Bounding H² instead of H: the Majorana–Hubbard model on a graph of six sites and seven bonds

The γᵢ are Hermitian, with γᵢγⱼ + γⱼγᵢ = 2δᵢⱼ, and act on 8 states, of both fermion parities. A string is a Hermitian product such as iγ₁γ₂, and squares to 1. Enclose the lowest eigenvalue E₀ of
  (a) H = iγ₁γ₂ + iγ₁γ₃ + iγ₂γ₄ + iγ₃γ₄ + iγ₃γ₅ + iγ₄γ₅ + iγ₄γ₆ + γ₁γ₂γ₃γ₄
  (b) H = 3iγ₁γ₂ + 2iγ₁γ₃ + iγ₂γ₄ + 2iγ₃γ₄ + 3iγ₃γ₅ + 3iγ₄γ₅ + iγ₄γ₆ + 2γ₁γ₂γ₃γ₄

Bounds are rounded outwards (lower ones down, upper ones up). Percentages come from the rounded numbers as printed.

(a) A sum Σ aP of mutually anticommuting strings squares to Σ a², so it is at least −√(Σ a²). Splitting the terms into such groups,
  iγ₁γ₂ + iγ₁γ₃ ≥ −√(1 + 1) = −√2
  iγ₂γ₄ + iγ₃γ₄ + iγ₄γ₅ + iγ₄γ₆ ≥ −√(1 + 1 + 1 + 1) = −2
  γ₁γ₂γ₃γ₄ + iγ₃γ₅ ≥ −√(1 + 1) = −√2
and E₀ ≥ −2 − 2√2 ≥ −4.8285.

In H², only commuting pairs leave cross terms:
  2(iγ₁γ₂)(iγ₃γ₄) = −2γ₁γ₂γ₃γ₄
  2(iγ₁γ₂)(iγ₃γ₅) = −2γ₁γ₂γ₃γ₅
  2(iγ₁γ₂)(iγ₄γ₅) = −2γ₁γ₂γ₄γ₅
  2(iγ₁γ₂)(iγ₄γ₆) = −2γ₁γ₂γ₄γ₆
  2(iγ₁γ₂)(γ₁γ₂γ₃γ₄) = −2iγ₃γ₄
  2(iγ₁γ₃)(iγ₂γ₄) = 2γ₁γ₂γ₃γ₄
  2(iγ₁γ₃)(iγ₄γ₅) = −2γ₁γ₃γ₄γ₅
  2(iγ₁γ₃)(iγ₄γ₆) = −2γ₁γ₃γ₄γ₆
  2(iγ₁γ₃)(γ₁γ₂γ₃γ₄) = 2iγ₂γ₄
  2(iγ₂γ₄)(iγ₃γ₅) = 2γ₂γ₃γ₄γ₅
  2(iγ₂γ₄)(γ₁γ₂γ₃γ₄) = 2iγ₁γ₃
  2(iγ₃γ₄)(γ₁γ₂γ₃γ₄) = −2iγ₁γ₂
  2(iγ₃γ₅)(iγ₄γ₆) = 2γ₃γ₄γ₅γ₆
So H² = 8 − 2γ₁γ₂γ₃γ₅ − 2γ₁γ₂γ₄γ₅ − 2γ₁γ₂γ₄γ₆ − 2iγ₃γ₄ − 2γ₁γ₃γ₄γ₅ − 2γ₁γ₃γ₄γ₆ + 2iγ₂γ₄ + 2γ₂γ₃γ₄γ₅ + 2iγ₁γ₃ − 2iγ₁γ₂ + 2γ₃γ₄γ₅γ₆. Shifting H cancels iγ₂γ₄ and iγ₁γ₃: (H − 1)² = 9 − 2γ₁γ₂γ₃γ₄ − 2γ₁γ₂γ₃γ₅ − 2γ₁γ₂γ₄γ₅ − 2γ₁γ₂γ₄γ₆ − 4iγ₃γ₄ − 4iγ₁γ₂ − 2γ₁γ₃γ₄γ₅ − 2γ₁γ₃γ₄γ₆ + 2γ₂γ₃γ₄γ₅ − 2iγ₄γ₅ − 2iγ₃γ₅ + 2γ₃γ₄γ₅γ₆ − 2iγ₄γ₆.

Grouping again,
  −4iγ₁γ₂ − 2γ₁γ₃γ₄γ₅ + 2γ₂γ₃γ₄γ₅ ≤ √(16 + 4 + 4) = 2√6
  −4iγ₃γ₄ − 2iγ₃γ₅ − 2γ₁γ₂γ₄γ₅ ≤ √(16 + 4 + 4) = 2√6
  −2γ₁γ₂γ₃γ₄ − 2iγ₄γ₅ − 2γ₁γ₂γ₄γ₆ − 2γ₁γ₃γ₄γ₆ ≤ √(4 + 4 + 4 + 4) = 4
  −2γ₁γ₂γ₃γ₅ − 2iγ₄γ₆ + 2γ₃γ₄γ₅γ₆ ≤ 6 (term by term)
Thus (H − 1)² ≤ 19 + 4√6 and E₀ ≥ −4.3664.

For an upper bound, start from the state with iγ₁γ₂ = iγ₃γ₅ = iγ₄γ₆ = −1. With c = cos θ and s = sin θ, U = exp(iθG/2) has U†PU = cP + i·sPG if P anticommutes with G. Apply U in turn for
  G = iγ₄γ₅, c₁ = 21/29, s₁ = −20/29
  G = iγ₃γ₄, c₂ = 15/17, s₂ = 8/17
  G = iγ₂γ₆, c₃ = 24/25, s₃ = 7/25
Only products of the fixed strings have nonzero means in the starting state, so ⟨iγ₁γ₂⟩ = −c₃ = −24/25, ⟨iγ₁γ₃⟩ = 0, ⟨iγ₂γ₄⟩ = −c₁c₂s₃ = −441/2465, ⟨iγ₃γ₄⟩ = s₁ = −20/29, ⟨iγ₃γ₅⟩ = −c₁c₂ = −315/493, ⟨iγ₄γ₅⟩ = −c₁s₂ = −168/493, ⟨iγ₄γ₆⟩ = −c₁c₂c₃ = −1512/2465, ⟨γ₁γ₂γ₃γ₄⟩ = s₁c₃ = −96/145. This gives ⟨H⟩ = −24/25 − 441/2465 − 20/29 − 315/493 − 168/493 − 1512/2465 − 96/145 ≤ −4.0837.

Hence −4.3664 ≤ E₀ ≤ −4.0837, a gap of 6.9% of the trial energy's depth below the spectrum's mean (at 0). Numerically (uncertified) E₀ ≈ −4.1510, so the lower bound has 76% of the slack.

(b) Grouping the terms,
  3iγ₁γ₂ + 2iγ₁γ₃ ≥ −√(9 + 4) = −√13
  iγ₂γ₄ + 2iγ₃γ₄ + iγ₄γ₆ ≥ −√(1 + 4 + 1) = −√6
  2γ₁γ₂γ₃γ₄ + 3iγ₃γ₅ + 3iγ₄γ₅ ≥ −√(4 + 9 + 9) = −√22
and E₀ ≥ −√6 − √13 − √22 ≥ −10.7455.

The cross terms are
  2(3iγ₁γ₂)(2iγ₃γ₄) = −12γ₁γ₂γ₃γ₄
  2(3iγ₁γ₂)(3iγ₃γ₅) = −18γ₁γ₂γ₃γ₅
  2(3iγ₁γ₂)(3iγ₄γ₅) = −18γ₁γ₂γ₄γ₅
  2(3iγ₁γ₂)(iγ₄γ₆) = −6γ₁γ₂γ₄γ₆
  2(3iγ₁γ₂)(2γ₁γ₂γ₃γ₄) = −12iγ₃γ₄
  2(2iγ₁γ₃)(iγ₂γ₄) = 4γ₁γ₂γ₃γ₄
  2(2iγ₁γ₃)(3iγ₄γ₅) = −12γ₁γ₃γ₄γ₅
  2(2iγ₁γ₃)(iγ₄γ₆) = −4γ₁γ₃γ₄γ₆
  2(2iγ₁γ₃)(2γ₁γ₂γ₃γ₄) = 8iγ₂γ₄
  2(iγ₂γ₄)(3iγ₃γ₅) = 6γ₂γ₃γ₄γ₅
  2(iγ₂γ₄)(2γ₁γ₂γ₃γ₄) = 4iγ₁γ₃
  2(2iγ₃γ₄)(2γ₁γ₂γ₃γ₄) = −8iγ₁γ₂
  2(3iγ₃γ₅)(iγ₄γ₆) = 6γ₃γ₄γ₅γ₆
So H² = 41 − 8γ₁γ₂γ₃γ₄ − 18γ₁γ₂γ₃γ₅ − 18γ₁γ₂γ₄γ₅ − 6γ₁γ₂γ₄γ₆ − 12iγ₃γ₄ − 12γ₁γ₃γ₄γ₅ − 4γ₁γ₃γ₄γ₆ + 8iγ₂γ₄ + 6γ₂γ₃γ₄γ₅ + 4iγ₁γ₃ − 8iγ₁γ₂ + 6γ₃γ₄γ₅γ₆. Shifting H cancels iγ₂γ₄: (H − 4)² = 57 − 24γ₁γ₂γ₃γ₄ − 18γ₁γ₂γ₃γ₅ − 18γ₁γ₂γ₄γ₅ − 6γ₁γ₂γ₄γ₆ − 28iγ₃γ₄ − 32iγ₁γ₂ − 12γ₁γ₃γ₄γ₅ − 4γ₁γ₃γ₄γ₆ − 12iγ₁γ₃ + 6γ₂γ₃γ₄γ₅ − 24iγ₄γ₅ − 24iγ₃γ₅ + 6γ₃γ₄γ₅γ₆ − 8iγ₄γ₆.

Grouping again,
  −32iγ₁γ₂ − 12iγ₁γ₃ ≤ √(1024 + 144) = 4√73
  −28iγ₃γ₄ − 24iγ₃γ₅ − 24iγ₄γ₅ ≤ √(784 + 576 + 576) = 44
  −24γ₁γ₂γ₃γ₄ − 18γ₁γ₂γ₃γ₅ − 18γ₁γ₂γ₄γ₅ − 12γ₁γ₃γ₄γ₅ + 6γ₂γ₃γ₄γ₅ ≤ √(576 + 324 + 324 + 144 + 36) = 6√39
  −4γ₁γ₃γ₄γ₆ + 6γ₃γ₄γ₅γ₆ ≤ √(16 + 36) = 2√13
  −8iγ₄γ₆ − 6γ₁γ₂γ₄γ₆ ≤ 14 (term by term)
Thus (H − 4)² ≤ 115 + 2√13 + 6√39 + 4√73 and E₀ ≥ −9.9233.

For an upper bound, start from the state with iγ₁γ₂ = iγ₃γ₅ = iγ₄γ₆ = −1. Apply U in turn for
  G = iγ₄γ₅, c₁ = 21/29, s₁ = −20/29
  G = iγ₃γ₄, c₂ = 4/5, s₂ = 3/5
  G = iγ₂γ₃, c₃ = 40/41, s₃ = 9/41
Then ⟨iγ₁γ₂⟩ = −c₃ = −40/41, ⟨iγ₁γ₃⟩ = −s₃ = −9/41, ⟨iγ₂γ₄⟩ = −s₁s₃ = 180/1189, ⟨iγ₃γ₄⟩ = s₁c₃ = −800/1189, ⟨iγ₃γ₅⟩ = −c₁c₂c₃ = −672/1189, ⟨iγ₄γ₅⟩ = −c₁s₂ = −63/145, ⟨iγ₄γ₆⟩ = −c₁c₂ = −84/145, ⟨γ₁γ₂γ₃γ₄⟩ = s₁ = −20/29. This gives ⟨H⟩ = 3·(−40/41) + 2·(−9/41) + 180/1189 + 2·(−800/1189) + 3·(−672/1189) + 3·(−63/145) − 84/145 + 2·(−20/29) ≤ −9.5177.

Hence −9.9233 ≤ E₀ ≤ −9.5177, a gap of 4.3% of the trial energy's depth below the spectrum's mean (at 0). Numerically E₀ ≈ −9.6284, so the lower bound has 73% of the slack.